An atom without the Pauli principle: 45 bosons around a charge 45

In atomic units and in the continuum, 45 bosons of unit mass around a fixed charge 45 have H = Σ (pᵢ²/2 − 45/rᵢ) + Σ 1/rᵢⱼ, with 990 pairs. Bound the lowest energy E.

Final and intermediate bounds are rounded outwards (lower ones down, upper ones up), with their coefficients rounded in the safe direction. Gaps and percentages come from the printed numbers.

1. No repulsion. All 45 can be in 1s, so E ≥ −45·45²/2 = −91125/2 ≥ −45570.

2. Pair projections. Let Pᵢ project particle i on e^(−45r), outside which its energy is at least −2025/8. Two particles in e^(−45r) have ⟨r₁₂⟩ = 7/144, so by Cauchy–Schwarz 1/rᵢⱼ ≥ (144/7)PᵢPⱼ. With n = Σ Pᵢ,
H ≥ −91125/8 − 6075n/8 + (72/7)n(n − 1).
Raising n lowers this while n < 4725/128, so the worst n is 37: E ≥ −91125/8 − 224775/8 + 95904/7 = −361017/14 ≥ −25790.

3. Hulthén screening. With v = δ/(e^(δr) − 1), 45 bosons in the potential −45v have at least S = −(45/2)(45 − δ/2)² = −91125/2 + 2025δ/2 − 45δ²/8. A cloud with potential Q(1/r − v) turns p²/2 − 45/r into Q/45 of the screened operator plus 1 − Q/45 of the bare one, and each is filled separately. The kernel w = 1/r − v has a positive Fourier transform (Mathieu's inequality), and w(0) = δ/2. So the w-energy of 45 unit charges and a central −Q, self-energies included, isn't negative: Σ 1/rᵢⱼ ≥ QΣ w(rᵢ) − (45 + Q²)δ/4. The rows show the best Q from a scan of integers, and a few others.
Q = 22: E ≥ (22/45)S − (23/45)·45570 − (45/4 + 484/4)δ ≥ −45570 + 362.7δ − 2.75δ², at least −33620 for δ = 66.
Q = 31: E ≥ (31/45)S − (14/45)·45570 − (45/4 + 961/4)δ ≥ −45570 + 446δ − 3.875δ², at least −32740 for δ = 58.
Q = 45: E ≥ S − (45/4 + 2025/4)δ ≥ −45570 + 495δ − 5.625δ², at least −34680 for δ = 44.

4. Onsager's inequality with a fitted potential. The kernel (1 − e^(−μr))/r < 1/r is positive definite, and completing its square about a potential u(r)/r with u(0) = 0 gives Σ 1/rᵢⱼ ≥ Σ u(rᵢ)/rᵢ − ½∫(u′² + u″²/μ²)dr − 45μ/2. Choose a positive orbital φ with the cusp 45, and read off the Φ = u/r that makes it the ground state of p²/2 − 45/r + Φ. The rows are at and near φ's optimized power.
For φ = y·e^(−23r) with y = 1/(1 + 22r), the level is −264.5 and Φ = 990y + 484y². Then u′ = 506y² + 968y³, u″ = −22(1012y³ + 2904y⁴) and dr = −dy/(22y²), so
∫u′² = (506²/3 + 506·484 + 0.8·484²)/22 ≤ 23530, ∫u″² = 22·(0.8·506² + 4·506·484 + 36·484²/7) ≤ 52570000,
and μ = 130 gives E ≥ −45·264.5 − 23530/2 − 52570000/(2·130²) − 2925 ≥ −28150.
For φ = y²·e^(−15r) with y = 1/(1 + 15r), the level is −112.5 and Φ = 900y + 675y². Then u′ = 225y² + 1350y³, u″ = −15(450y³ + 4050y⁴) and dr = −dy/(15y²), so
∫u′² = (225²/3 + 225·675 + 0.8·675²)/15 = 35550, ∫u″² = 15·(0.8·225² + 4·225·675 + 36·675²/7) ≤ 44870000,
and μ = 130 gives E ≥ −45·112.5 − 35550/2 − 44870000/(2·130²) − 2925 ≥ −27100.

5. A trial state. All 45 in e^(−ζr), where ⟨1/r₁₂⟩ = 5ζ/8, have ⟨H⟩ = 45ζ²/2 − 2025ζ + 2475ζ/4. At ζ = 125/4, E ≤ −45·(125/4)²/2 = −703125/32 ≤ −21970.

Result: −25790 ≤ E ≤ −21970. Relative to the trial energy's rise above step 1, 23600, the gaps are 16.2% (pair projections), 45.6% (Onsager, Hulthén cloud) and 21.7% (Onsager, fitted orbital). The best product state has −22630 (uncertified), 3160 above the lower bound and 660 below the upper. For the power 2, the terms in μ come to about 4250, or 82.8% of that bound's gap of 5130.

Second case. 45 bosons of unit mass around a fixed charge 56 have H = Σ (pᵢ²/2 − 56/rᵢ) + Σ 1/rᵢⱼ, with 990 pairs.

1. No repulsion. All 45 can be in 1s, so E ≥ −45·56²/2 = −70560.

2. Pair projections. Let Pᵢ project particle i on e^(−56r), outside which its energy is at least −392. Two particles in e^(−56r) have ⟨r₁₂⟩ = 5/128, so by Cauchy–Schwarz 1/rᵢⱼ ≥ 25.6PᵢPⱼ. With n = Σ Pᵢ,
H ≥ −17640 − 1176n + 12.8n(n − 1).
Raising n lowers this while n < 735/16, so the worst n is 45: E ≥ −17640 − 52920 + 25344 ≥ −45220.

3. Onsager's inequality with a fitted potential. The kernel (1 − e^(−μr))/r < 1/r is positive definite, and completing its square about a potential u(r)/r with u(0) = 0 gives Σ 1/rᵢⱼ ≥ Σ u(rᵢ)/rᵢ − ½∫(u′² + u″²/μ²)dr − 45μ/2.
For φ = y^0.7·e^(−35r) with y = 1/(1 + 30r), the level is −612.5 and Φ = 1365y + 535.5y². Then u′ = 829.5y² + 1071y³, u″ = −30(1659y³ + 3213y⁴) and dr = −dy/(30y²), so
∫u′² = (829.5²/3 + 829.5·535.5 + 0.8·535.5²)/30 ≤ 30100, ∫u″² = 30·(0.8·829.5² + 4·829.5·535.5 + 36·535.5²/7) ≤ 114100000,
and μ = 170 gives E ≥ −45·612.5 − 30100/2 − 114100000/(2·170²) − 3825 ≥ −48420.
For φ = y^1.3·e^(−28.7r) with y = 1/(1 + 21r), the level is −411.845 and Φ = 1356.81y + 659.295y². Then u′ = 697.515y² + 1318.59y³, u″ = −21(1395.03y³ + 3955.77y⁴) and dr = −dy/(21y²), so
∫u′² = (697.515²/3 + 697.515·659.295 + 0.8·659.295²)/21 ≤ 46180, ∫u″² = 21·(0.8·697.515² + 4·697.515·659.295 + 36·659.295²/7) ≤ 93750000,
and μ = 160 gives E ≥ −45·411.845 − 46180/2 − 93750000/(2·160²) − 3600 ≥ −47060.

4. A trial state. All 45 in e^(−ζr), where ⟨1/r₁₂⟩ = 5ζ/8, have ⟨H⟩ = 45ζ²/2 − 2520ζ + 2475ζ/4. At ζ = 169/4, E ≤ −45·(169/4)²/2 ≤ −40160.

Result: −45220 ≤ E ≤ −40160. Relative to the trial energy's rise above step 1, 30400, the gaps are 16.6% (pair projections) and 22.7% (Onsager, fitted orbital). The best product state has −40800 (uncertified). For the power 1.3, the terms in μ come to about 5430, or 78.7% of that bound's gap of 6900.